Is there a complete gap above band 4 of a body-centred tetragonal lattice with space group I4/mcm?

An atom in the infinite continuum has H = −∇² + V with

V = −6 (sin 2x sin y cos z − sin x sin 2y cos z).

The coordinates are the phases bᵢ·r of the conventional cell's reciprocal basis, so ∇² = ∂x² + ∂y² + 1.5∂z², with energies in units of ħ²b₁²/2m. Reciprocal vectors G = (h, j, l) have integer entries with h + j + l even, and |G|² = h² + j² + 1.5l². Bound Δ = min E₅(k) − max E₄(k), over the whole Brillouin zone of the primitive cell.

Bounds are rounded outwards (lower ones down, upper ones up), and squared distances are rounded up. Percentages and bounds on Δ come from the printed numbers, unless marked “before rounding” or “by slope”.

Term by term V ≥ −(6×2) = −12, and subdividing the cell proves V ≥ v = −9.24.

Symmetry and time reversal leave 1/16 of the zone, a polyhedron with corners Γ = (0, 0, 0), (1/2, 1/2, 0), (1/2, 1/2, 1/2), (1, 0, 0), (1, 0, 1/6) and (0, 0, 5/6), where |k|² ≤ 25/24. Plane waves up to a cutoff give upper bounds. On the rest H(k) ≥ d(G) = (|G| − |k|max)² − 9.24. If every d exceeds 1.6, subtracting Σ V|G⟩⟨G|V/(d − 1.6) over them (Schur) gives a lower matrix, whose levels below 1.6 are lower bounds at every k. Where a coarse search puts the edges, the two matrices give:

G² up to | waves | least d | E₄ at (1/2, 1/2, 0) | E₅ at (1, 0, 0)
6.5 | 35 | (√8 − 1.02)² − 9.24 ≈ −6.0 | ≤ 0.17, no lower bound | ≤ 0.95, no lower bound
10.5 | 71 | (√14 − 1.02)² − 9.24 ≈ −1.8 | ≤ −0.69, no lower bound | ≤ 0.89, no lower bound
18.5 | 159 | (√20 − 1.02)² − 9.24 ≈ 2.7 | [−1.46, −1.05] | [0.668, 0.753]
28 | 273 | (√30.5 − 1.02)² − 9.24 ≈ 11.0 | [−1.131, −1.104] | [0.7389, 0.7474]
40 | 449 | (√42 − 1.02)² − 9.24 ≈ 20.6 | [−1.1154, −1.1139] | [0.74298, 0.74378]

With 449 waves, the symmetry points and corners show that Δ ≤ 0.75 + 1.12 = 1.87:

k | levels for V = 0 | lower bands, roughly | E₄ | E₅
Γ | 0, 2 (×4) | −1.7, −1.2, −1.1 | [−1.12, −1.11] | [1.50, 1.51]
(1/2, 1/2, 0) | 1/2 (×2), 2 (×4) | −1.5, −1.4, −1.2 | [−1.12, −1.11] | [1.17, 1.18]
(1/2, 0, 1/2) | 5/8 (×2), 13/8 (×4) | −1.4, −1.4, −1.2 | [−1.22, −1.21] | [1.26, 1.27]
(1/2, 1/2, 1/2) | 7/8 (×4), 23/8 (×8) | −1.4, −1.4, −1.2 | [−1.25, −1.24] | [1.27, 1.29]
(1, 0, 0) | 1 (×4), 3/2 (×2) | −1.4, −1.3, −1.3 | [−1.18, −1.17] | [0.74, 0.75]
(1, 0, 1/6) | 25/24 (×5) | −1.4, −1.3, −1.3 | [−1.23, −1.22] | [0.78, 0.79]

In between, use that H(k) − |k|² is affine in k. Cut the domain into eight cells and freeze the four lowest states of each centre. Their top Ritz value is at least E₄ and convex in k, so the corners prove E₄ ≤ −0.74:

corners (worst 6 cells) | top Ritz value there
Γ, (1/2, 1/2, 1/2), (1/2, 0, 1/12), (1/2, 0, 1/2) | −0.74, −0.95, −1.05, −1.10
Γ, (1/2, 1/2, 1/2), (1/2, 0, 1/2), (0, 0, 5/12) | −0.74, −0.99, −1.10, −1.07
Γ, (1/2, 1/2, 0), (1, 0, 0), (1/2, 0, 1/12) | −0.77, −0.93, −0.91, −1.12
Γ, (1/2, 1/2, 0), (1/2, 1/2, 1/2), (1/2, 0, 1/12) | −0.81, −0.98, −0.91, −1.05
(1/2, 0, 1/12), (1/2, 1/2, 0), (1, 0, 0), (1, 0, 1/6) | −1.08, −0.83, −1.09, −1.12
(1/2, 0, 1/12), (1/2, 1/2, 0), (1/2, 1/2, 1/2), (1, 0, 1/6) | −1.05, −0.93, −0.92, −1.04

For E₅, cut the domain afresh, and in each cell add to the lower matrix a large multiple of the projector on the centre's four lowest states. That has rank four, so the least eigenvalue μ is still at most E₅. For any point c, μ − |k − c|² is concave in k, so its least value at the corners bounds the whole cell. With rounded entries this gives E₅ ≥ 0.64:

corners (worst 6 cells) | μ there | c | squared distance to c | least difference
(1/2, 0, 0), (1/2, 1/2, 0), (1, 0, 0), (1/2, 0, 1/12) | 1.03, 1.14, 0.64, 1.04 | (1, 0, 0) | 0.25, 0.50, 0, 0.27 | 0.64
(1/2, 0, 1/12), (1/2, 1/2, 0), (1/2, 1/2, 1/2), (1, 0, 1/6) | 1.00, 1.16, 1.13, 0.66 | (0.93, 0.07, 0.22) | 0.22, 0.45, 0.49, 0.02 | 0.64
(1/2, 0, 1/12), (1/2, 1/2, 1/2), (1, 0, 1/6), (1/2, 0, 1/2) | 1.03, 1.14, 0.69, 1.22 | (0.92, 0.08, 0.22) | 0.22, 0.48, 0.02, 0.31 | 0.66
Γ, (1/2, 1/2, 1/2), (1/2, 0, 1/2), (0, 0, 5/6) | 1.29, 1.15, 1.22, 0.74 | (0.03, 0.03, 0.64) | 0.62, 0.48, 0.26, 0.06 | 0.67
(1/2, 0, 1/12), (1/2, 1/2, 0), (1, 0, 0), (1, 0, 1/6) | 1.02, 1.15, 0.69, 0.73 | (0.98, 0.02, 0) | 0.25, 0.47, 0.01, 0.05 | 0.68
Γ, (1/2, 1/2, 0), (1/2, 1/2, 1/2), (1/2, 0, 1/12) | 1.42, 1.12, 1.16, 1.01 | (0.5, 0.19, 0.22) | 0.36, 0.17, 0.22, 0.07 | 0.94

Conversely, E₄ ≥ −1.1133 at Γ and E₅ ≤ 0.74378 at (1, 0, 0), so Δ ≤ 1.85708. The slack is the distance to that, as a share of its size. Now bisect the worst cell repeatedly, each half keeping its parent's bound if that is better. Here the corner values and distances aren't rounded. For comparison, the last column uses only that √(E + 9.24) has slope at most 1 in k, with at least as many cells.

cells | max E₄ ≤ | min E₅ ≥ | Δ ≥ | slack | time | Δ ≥, by slope
3 + 3 | −0.60 | 0.24 | 0.84 | 55% | 0.4 s | −5.91
8 + 8 | −0.74 | 0.64 | 1.38 | 26% | 1.4 s | −4.06
40 + 40 | −1.01 | 0.73 | 1.74 | 6.3% | 7.9 s | −1.67
200 + 40 | −1.094 | 0.739 | 1.833 | 1.3% | 14 s | −0.01
800 + 40 | −1.1105 | 0.7393 | 1.8498 | 0.39% | 37 s | 0.79

So 1.8498 ≤ Δ ≤ 1.85708, and the gap is complete. Before rounding, the cutoff's uncertainty in the two levels behind the upper bound makes up 24% of this interval. The cells that could still hold the edges are too spread out to locate them.

The same proof at other depths gives:

V scaled by | max E₄ | min E₅ | Δ
0.25 | [1.73, 1.75] | [1.01, 1.02] | [−0.74, −0.71]
0.5 | [0.96, 0.99] | [0.94, 0.95] | [−0.05, −0.01]
0.75 | [0.00, 0.03] | [0.86, 0.87] | [0.83, 0.87]
1 | [−1.1133, −1.1105] | [0.7393, 0.74378] | [1.8498, 1.85708]

The gap opens between 0.5 and 0.75 times this depth.